Ising model on the honeycomb lattice, with J₁, J₂, J₃, J₅ and J₆

The infinite honeycomb lattice consists of the integer points (x, y) with x − y not divisible by 3, with metric R² = x² + xy + y². Each site has a spin σ = ±1, and H = Σ J σᵢσⱼ, counting each pair once, with couplings labelled by symmetry class.

class | R² | example | pairs per site
1 | 1 | (1,0) to (0,1) | 3/2
2 | 3 | (2,0) to (0,1) | 3
3 | 4 | (−1,0) to (1,0) | 3/2
5 | 9 | (−2,0) to (1,0) | 3
6 | 12 | (−2,0) to (0,2) | 3

Bound the ground-state energy per site, E₀, for (J₁, J₂, J₃, J₅, J₆) = (10, 2, 5, 1, 1), (4, 1, −3, −1, 1), (4, −1, 1, 1, 1), (−3, 1, 1, 1, 1), (−8, 2, −4, 1, 2), (−5, 1, 1, −1, 1), (3, 1, −1, 1, 1) and (−10, 7, 10, 5, 8).

With spatial averages C = ⟨σᵢσⱼ⟩, the energy per site is E = (3/2)J₁C₁ + 3J₂C₂ + (3/2)J₃C₃ + 3J₅C₅ + 3J₆C₆. An inequality that holds in every state of a small cluster can be averaged over all the cluster's symmetry images. That makes it a linear constraint on these moments in any configuration, periodic or not. Below, a, b, c, … are the values on a cluster's sites, in order, and brackets give the classes of their pairs. Each step adds a constraint that the last optimum violates, and minimizes E again. The steps were picked from a wider search, with the final certificate known.

For (10, 2, 5, 1, 1), E = 15C₁ + 6C₂ + (15/2)C₃ + 3C₅ + 3C₆. Term by term, E ≥ −69/2 at the moments (C₁, C₂, C₃, C₅, C₆) = (−1, −1, −1, −1, −1).
On the triangle a (1,0), b (2,0), c (0,1) [ab, ac in class 1; bc in 2], ⟨(a+b+c)²⟩ = 3 + 4C₁ + 2C₂ ≥ 1, as the sum is odd, so L₁ = 1 + 2C₁ + C₂ ≥ 0. It was −2 at the last optimum; now linear programming gives E ≥ −45/2 at (−1, 1, −1, −1, −1).
On the triangle a (−1,0), b (1,0), c (1,2) [ab, bc in 3; ac in 6], (a+b+c)² ≥ 1 gives L₂ = 1 + 2C₃ + C₆ ≥ 0. It was −2; now E ≥ −33/2 at (−1, 1, −1, −1, 1).
On (−1,0), (1,0), (2,0) [bc in 1; ab in 3; ac in 5], (a+b+c)² ≥ 1 gives L₃ = 1 + C₁ + C₃ + C₅ ≥ 0. It was −2; now E ≥ −12 at (−1, 1, 0, 0, −1).
On (2,−2), (−2,0), (0,2) [all pairs in class 6], (a+b+c)² ≥ 1 gives L₄ = 1 + 3C₆ ≥ 0. It was −2; now E ≥ −23/2 at (−1, 1, −1/3, 1/3, −1/3).
The certificate is E + 23/2 = 6L₁ + (9/4)L₂ + 3L₃ + (1/4)L₄, in which no term is negative. From above, a search of periodic cells suggests σ = −1 only where 7x − y ≡ 1, 2, 5, 7, 11, 16, 20, 22 mod 24 (16-site cell). Per cell 20 of 24, 16 of 48, 16 of 24, 24 of 48 and 32 of 48 pairs are antiparallel, and the moments are (−2/3, 1/3, −1/3, 0, −1/3), so E₀ = −23/2.
Relative to the ordering energy (a uniformly random configuration’s energy minus this one’s), 23/2, the gap went 200%, 96%, 43%, 4.3%, 0, and dropping one constraint reopens it to 104% (L₁), 26% (L₂), 43% (L₃) or 4.3% (L₄). The simpler choice of σ = −1 only where x − y ≡ 1 mod 3 (2-site cell) has moments (−1, 1, −1, 1, 1), so the certificate's nonzero term is L₄ = 4, and it lies (1/4)·4 = 1 above the lower bound.

For (4, 1, −3, −1, 1), E = 6C₁ + 3C₂ − (9/2)C₃ − 3C₅ + 3C₆. With L₁ to L₄, E ≥ −23/2 at (−1, 1, 1, 1, −1/3).
On the sites of L₃, (b+c−a)² ≥ 1 gives L₅ = 1 + C₁ − C₃ − C₅ ≥ 0. It was −2; now E ≥ −17/2 at (0, −1, 1, 0, −1/3).
On the sites of L₂, (a−b+c)² ≥ 1 gives L₆ = 1 − 2C₃ + C₆ ≥ 0. It was −4/3; now E ≥ −15/2 at (0, −1, 1/3, 2/3, −1/3).
On (2,0), (0,1), (1,2) [all pairs in class 2], (a+b+c)² ≥ 1 gives L₇ = 1 + 3C₂ ≥ 0. It was −2; now E ≥ −13/2 at (−1/3, −1/3, 1/3, 1/3, −1/3).
The certificate is E + 13/2 = (3/2)L₁ + (3/4)L₄ + 3L₅ + (3/4)L₆ + (1/2)L₇. Take σ = −1 only where 4x − y ≡ 1, 2, 4, 11 mod 12 (8-site cell). Per cell 8 of 12, 16 of 24, 4 of 12, 8 of 24 and 16 of 24 pairs are antiparallel, which matches the optimum, so E₀ = −13/2.
Relative to the ordering energy, 13/2, the gap went 77%, 31%, 15%, 0, and dropping one constraint reopens it to 31% (L₁), 23% (L₄), 31% (L₅), 15% (L₆) or 15% (L₇). For general couplings the multipliers are (3J₁ + 6J₅)/4 on L₁, (J₃ − 2J₅ + 4J₆)/4 on L₄, −3J₅ on L₅, (6J₅ − 3J₃)/4 on L₆ and (4J₂ − J₁ − 2J₅)/4 on L₇. Varying J₂ alone, the proof holds for J₂ ≥ 1/2.

For (4, −1, 1, 1, 1), E = 6C₁ − 3C₂ + (3/2)C₃ + 3C₅ + 3C₆. With L₁ to L₇, E ≥ −21/2 at (−1, 1, 1/3, −1/3, −1/3).
On (0,−1), (1,0), (2,1) [ab, bc in 2; ac in 6], (a−b+c)² ≥ 1 gives L₈ = 1 − 2C₂ + C₆ ≥ 0. It was −4/3; now E ≥ −15/2 at (−1, 1, 1, −1, 1).
On (0,1), (3,1), (0,4) [all pairs in class 5], (a+b+c)² ≥ 1 gives L₉ = 1 + 3C₅ ≥ 0. It was −2; now E ≥ −7 at (−2/3, 1/3, 0, −1/3, −1/3).
The certificate is E + 7 = (9/4)L₁ + (3/2)L₃ + (1/8)L₄ + (21/8)L₈ + (1/2)L₉. Take σ = −1 only where x − y ≡ 1, 4, 8, 11 mod 12 (8-site cell). Per cell 10 of 12, 8 of 24, 6 of 12, 16 of 24 and 16 of 24 pairs are antiparallel, which matches the optimum, so E₀ = −7.
Relative to the ordering energy, 7, the gap went 50%, 7.1%, 0, and dropping one constraint reopens it to 21% (L₁), 21% (L₃), 2.4% (L₄), 50% (L₈) or 7.1% (L₉). As C₃ = −(1/2)L₁ + L₃ + (1/12)L₄ − (1/4)L₈ − (1/3)L₉, any configuration within ε of E₀ has −(2/3)ε ≤ C₃ ≤ (2/3)ε.

For (−3, 1, 1, 1, 1), E = −(9/2)C₁ + 3C₂ + (3/2)C₃ + 3C₅ + 3C₆. With L₁ to L₉, E ≥ −8 at (1, −1/3, −1/3, −1/3, −1/3).
On the sites of L₁, (b+c−a)² ≥ 1 gives L₁₀ = 1 − 2C₁ + C₂ ≥ 0. It was −4/3; now E ≥ −5 at (1/3, −1/3, −1/3, −1/3, −1/3).
On a (0,−1), b (−2,0), c (1,0), d (−3,2), e (0,2) [ab, ac, bd, ce in 2; ad, ae, bc, de in 5; be, cd in 6], ⟨(a+b+c+d+e)²⟩ = 5 + 8C₂ + 8C₅ + 4C₆ ≥ 1, so L₁₁ = 1 + 2C₂ + 2C₅ + C₆ ≥ 0. It was −2/3; now E ≥ −19/4 at (1/2, 0, −1/3, −1/3, −1/3).
On a (−1,0), b (1,0), c (0,1), d (−3,2), e (0,2) [bc, ce in 1; ac, be in 2; ab, ad in 3; ae, cd in a further class 4, with R² = 7; de in 5; bd in 6], ⟨(a+b−c+d+e)²⟩ = 5 − 4C₁ + 4C₃ + 2C₅ + 2C₆ ≥ 1, so L₁₂ = 2 − 2C₁ + 2C₃ + C₅ + C₆ ≥ 0. It was −1/3; now E ≥ −9/2 at (1/2, 0, −1/6, −1/3, −1/3).
The certificate is E + 9/2 = (1/2)L₄ + (1/4)L₉ + (3/2)L₁₀ + (3/4)L₁₁ + (3/4)L₁₂. Take σ = −1 only where 4x − y ≡ 1, 2, 5, 7, 10, 11, 16, 20 mod 24 (16-site cell). Per cell 6 of 24, 24 of 48, 14 of 24, 32 of 48 and 32 of 48 pairs are antiparallel, which matches the optimum, so E₀ = −9/2.
Relative to the ordering energy, 9/2, the gap went 78%, 11%, 5.6%, 0, and dropping one constraint reopens it to 17% (L₄), 5.6% (L₉), 39% (L₁₀), 11% (L₁₁) or 5.6% (L₁₂). For general couplings the multipliers are (8J₆ − J₁ − 4J₂ − 3J₃)/8 on L₄, (4J₅ − J₁ − 4J₂ − 2J₃)/4 on L₉, (−3J₁ − 3J₃)/4 on L₁₀, (3J₁ + 12J₂ + 3J₃)/8 on L₁₁ and 3J₃/4 on L₁₂. Varying J₃ alone, the proof holds for 0 ≤ J₃ ≤ 3/2.

For (−8, 2, −4, 1, 2), E = −12C₁ + 6C₂ − 6C₃ + 3C₅ + 6C₆. With L₁ to L₁₂, E ≥ −11 at (2/3, 1/3, 1/3, −1/3, −1/3).
On the sites of L₃, (a−b+c)² ≥ 1 gives L₁₃ = 1 − C₁ − C₃ + C₅ ≥ 0. It was −1/3; now E ≥ −32/3 at (4/9, −1/9, 1/3, −2/9, −1/3).
On a (1,0), b (2,0), c (0,1), d (2,1), e (0,2) [ab, ac, bd, ce in 1; ad, ae, bc, de in 2; be, cd in 3], ⟨(a−b−c+d+e)²⟩ = 5 − 8C₁ + 8C₂ − 4C₃ ≥ 1, so L₁₄ = 1 − 2C₁ + 2C₂ − C₃ ≥ 0. It was −4/9; now E ≥ −10 at (2/3, 1/3, 1/3, 0, −1/3).
The certificate is E + 10 = (7/4)L₄ + (3/4)L₈ + (3/2)L₁₀ + 3L₁₃ + 3L₁₄. Take σ = −1 only where x + y ≡ 0, 1, 2, 3 mod 8 (16-site cell). Per cell 4 of 24, 16 of 48, 8 of 24, 24 of 48 and 32 of 48 pairs are antiparallel, which matches the optimum, so E₀ = −10.
Relative to the ordering energy, 10, the gap went 10%, 6.7%, 0, and dropping one constraint reopens it to 20% (L₄), 4.3% (L₁₀), 10% (L₁₃) or 6.7% (L₁₄). Dropping just L₈ costs nothing. As C₃ = 1/3 + (1/6)L₄ − (1/2)L₈ + L₁₀ − L₁₄, any configuration within ε of E₀ has 1/3 − (2/3)ε ≤ C₃ ≤ 1/3 + (2/3)ε.

For (−5, 1, 1, −1, 1), E = −(15/2)C₁ + 3C₂ + (3/2)C₃ − 3C₅ + 3C₆. With L₁ to L₁₄, E ≥ −17/2 at (2/3, 1/3, −1/3, 1, −1/3).
On the sites of L₃, (a+b−c)² ≥ 1 gives L₁₅ = 1 − C₁ + C₃ − C₅ ≥ 0. It was −1; now E ≥ −13/2 at (2/3, 1/3, 1/3, 2/3, −1/3).
On a (1,−1), b (−1,0), c (1,0), d (2,0), e (1,2) [ac, cd in 1; ab, ad, de in 2; bc, ce in 3; ae, bd in 5; be in 6], ⟨(b+c+e−a−d)²⟩ = 5 − 4C₁ − 2C₂ + 4C₃ − 4C₅ + 2C₆ ≥ 1, so L₁₆ = 2 − 2C₁ − C₂ + 2C₃ − 2C₅ + C₆ ≥ 0. It was −2/3; now E ≥ −6 at (1/3, −1/3, −1/3, 1/3, −1/3).
The certificate is E + 6 = (1/2)L₄ + (1/4)L₇ + (3/4)L₁₀ + (3/2)L₁₄ + (3/2)L₁₆. Take σ = −1 only where y ≡ 0, 1 mod 4 (8-site cell). Per cell 4 of 12, 16 of 24, 8 of 12, 8 of 24 and 16 of 24 pairs are antiparallel, which matches the optimum, so E₀ = −6.
Relative to the ordering energy, 6, the gap went 42%, 8.3%, 0, and dropping one constraint reopens it to 13% (L₄), 17% (L₁₄) or 8.3% (L₁₆). Dropping just L₇ or L₁₀ costs nothing. The simpler choice of σ = +1 only where y ≡ 0 mod 3 (6-site √3×√3 cell) has moments (1/9, −1/3, 1/9, 1, −1/3), so the certificate's nonzero term is L₁₀ = 4/9, and it lies (3/4)·(4/9) = 1/3 above the lower bound.

For (3, 1, −1, 1, 1), E = (9/2)C₁ + 3C₂ − (3/2)C₃ + 3C₅ + 3C₆. With L₁ to L₁₆, E ≥ −19/4 at (−1/2, 0, 1/3, −1/3, −1/3).
On the sites of L₁₂, ⟨(b+c+d+e−a)²⟩ = 5 + 4C₁ − 4C₃ + 2C₅ + 2C₆ ≥ 1, so L₁₇ = 2 + 2C₁ − 2C₃ + C₅ + C₆ ≥ 0. It was −1/3; now E ≥ −9/2 at (−1/2, 0, 1/6, −1/3, −1/3).
The certificate is E + 9/2 = (3/2)L₁ + (1/2)L₄ + (1/4)L₉ + (3/4)L₁₁ + (3/4)L₁₇. Take σ = −1 only where 4x − y ≡ 1, 2, 4, 8, 10, 11, 17, 19 mod 24 (16-site cell). Per cell 18 of 24, 24 of 48, 10 of 24, 32 of 48 and 32 of 48 pairs are antiparallel, which matches the optimum, so E₀ = −9/2.
Relative to the ordering energy, 9/2, the gap went 5.6%, 0, and dropping one constraint reopens it to 33% (L₁), 17% (L₄), 2.2% (L₉), 11% (L₁₁) or 5.6% (L₁₇). For general couplings the multipliers are (3J₁ + 3J₃)/4 on L₁, (J₁ − 4J₂ + 3J₃ + 8J₆)/8 on L₄, (J₁ − 4J₂ + 2J₃ + 4J₅)/4 on L₉, (12J₂ − 3J₁ − 3J₃)/8 on L₁₁ and −3J₃/4 on L₁₇. Varying J₅ alone, the proof holds for J₅ ≥ 3/4.

For (−10, 7, 10, 5, 8), E = −15C₁ + 21C₂ + 15C₃ + 15C₅ + 24C₆. With L₁ to L₁₇, E ≥ −101/4 at (5/12, −1/6, −1/3, −1/6, −1/3).
On the centred hexagon a (2,−2), b (0,−1), c (3,−1), d (1,0), e (−1,1), f (2,1), g (0,2) [ab, ac, ad, bd, be, cd, cf, de, df, dg, eg, fg in 2; ae, af, bc, bg, cg, ef in 5; ag, bf, ce in 6], ⟨(a+b+c+d+e+f+g)²⟩ = 7 + 24C₂ + 12C₅ + 6C₆ ≥ 1, so L₁₈ = 1 + 4C₂ + 2C₅ + C₆ ≥ 0. It was −1/3; now E ≥ −71/3 at (4/9, −1/9, −1/3, −1/9, −1/3).
On a (2,−3), b (0,−2), c (2,−2), d (3,−2), e (0,−1), f (1,−1), g (3,−1), k (4,−1), l (−1,0), m (1,0), o (2,0), p (−1,1), r (0,1), s (2,1), t (3,1), u (−2,2), v (0,2), w (1,2), β (−1,3), add these lines, whose means follow the arrows:
  −(ac + be + gk + pu + st + vβ) − 2(cf + ef + fm + go + mo + mr + os + pr + rv) → −24C₁
  2(ce + gs + pv) + ab + ad + af + bf + bl + dk + fo + fr + ko + kt + lu + or + ot + ru + rβ + tw + uβ + wβ → 24C₂
  2(co + dm + er + fg + fp + lm + mw + ov + rs) + ae + bc + gt + ks + pβ + uv → 24C₃
  al + ao + bd + br + cp + cs + dt + eg + ev + fk + fu + gv + kw + lβ + oβ + ps + rt + uw → 18C₅
  2(ar + bo + cv + dl + dw + es + ft + fβ + gp + kr + lw + ou) + ak + bu + tβ → 27C₆
Over 2¹⁹ states the least sum is −31, so L₁₉ = 31 − 24C₁ + 24C₂ + 24C₃ + 18C₅ + 27C₆ ≥ 0. It was −4/3; now E ≥ −23 at (1/2, 0, −1/6, −1/3, −1/3).
The certificate is E + 23 = (9/4)L₄ + (3/2)L₁₂ + (9/4)L₁₈ + (1/2)L₁₉. Take σ = −1 only where 4x − y ≡ 1, 2, 4, 5, 7, 8, 11, 22 mod 24 (16-site cell). Per cell 8 of 24, 24 of 48, 16 of 24, 32 of 48 and 32 of 48 pairs are antiparallel, and the moments are (1/3, 0, −1/3, −1/3, −1/3), so E₀ = −23.
Relative to the ordering energy, 23, the gap went 9.8%, 2.9%, 0, and dropping one constraint reopens it to 15% (L₄), 3.3% (L₁₈) or 2.9% (L₁₉). Dropping just L₁₂ costs nothing. The simpler choice of σ = −1 only where y ≡ 0, 1 mod 4 (8-site cell) has moments (1/3, −1/3, −1/3, 1/3, −1/3), so the certificate's nonzero terms are L₁₂ = 2/3 and L₁₉ = 4, and it lies (3/2)·(2/3) + (1/2)·4 = 3 above the lower bound.

The searches whose results were kept took 1 s.